Two electrons on a 3-sphere, between two solvable couplings

Two electrons on the surface of a 3-sphere in ℝ⁴ have H = −½(∇₁² + ∇₂²) + V, with V = 6/r along the chord r, for unit radius. For a radius of 6 bohr the energy is E/36 hartree. E is the lowest level of symmetry ³Dᵉ, whose states are functions of r times x₁y₁ − x₂y₂.

Bounds are rounded outwards (lower ones down, upper ones up), and λ's fraction of the way between the solvable couplings is rounded down. Relative errors come from the printed numbers.

Write the state as f(r) times the free state with orbital momenta 0 and 2. On f, H = 4 + K + V, and means ⟨…⟩ have the weight r⁴(4 − r²)^(3/2) on [0, 2]. Here Krᵏ = ¼k(k + 8) rᵏ − k(k + 3) rᵏ⁻². With V = λ/r and ε = E − 4, f = Σcₖrᵏ needs k(k + 3)cₖ = λcₖ₋₁ + [¼(k − 2)(k + 6) − ε]cₖ₋₂, with c₀ = 1.

To end at degree 1 the series needs ε = 9/4, and then c₁ = (1/4)λ and c₂ = −9/40 + (1/40)λ². The largest zero of c₂, λ² = 9, λ ≈ 3.00000, gives the nodeless ground state f ≈ 1 + 0.7500r.

To end at degree 2 the series needs ε = 5, and then c₁ = (1/4)λ, c₂ = −1/2 + (1/40)λ² and c₃ = −(19/288)λ + (1/720)λ³. The largest zero of c₃, λ² = 95/2, λ ≈ 6.89202, gives likewise f ≈ 1 + 1.723r + 0.6875r².

ε(λ) is concave, being a minimum of linear functions, and λ = 6 lies at least 0.77080 of the way from 3.00000 to 6.89202, so ε ≥ 9/4 + 0.77080 × 11/4 ≥ 4.369. The two exact states, used as trial states, give the tangents 9/4 + 3 × 0.72765 ≤ 4.4330 and 5 − 0.89202 × 0.68867 ≤ 4.3857, whose slopes are their means of 1/r.

At λ = 6 itself, take ε = 4.17, the best from a scan, and stop at degree 2, working with exact coefficients and rounding only for display:
f ≈ 1 + 1.5r + 0.483r²
(K + V − 4.17)f ≈ 0.01800r + 0.4009r².
Both are positive, so Barta gives ε ≥ 4.17.

⟨Krᵏ⟩ = 0 and ⟨r⟩ = μ = (4096/945)/π ≈ 1.379680 give ⟨r²⟩ = 2, ⟨r³⟩ = (24/11)μ and ⟨r⁴⟩ = 14/3. So Barta's unrounded f has ⟨f²⟩ ≈ 17.022, mean 4.17 + 0.212703 and variance 0.00141. The series ends at degree 3 with one change of sign at λ ≈ 3.748, where the second level is therefore at least 33/4, and it rises with λ, so Temple subtracts 0.00141/(33/4 − 4.382703).

Against the estimate ε ≈ 4.38246110 from 14 powers:
method | ε | relative error
chord | ≥ 4.369 | 0.31%
series of degree 2 | ≥ 4.17 | 4.8%
Temple | ≥ 4.38233 | 0.0030%
better tangent | ≤ 4.3857 | 0.074%
mean of Barta's f | ≤ 4.38271 | 0.0057%
Hence 8.38233 ≤ E ≤ 8.38271.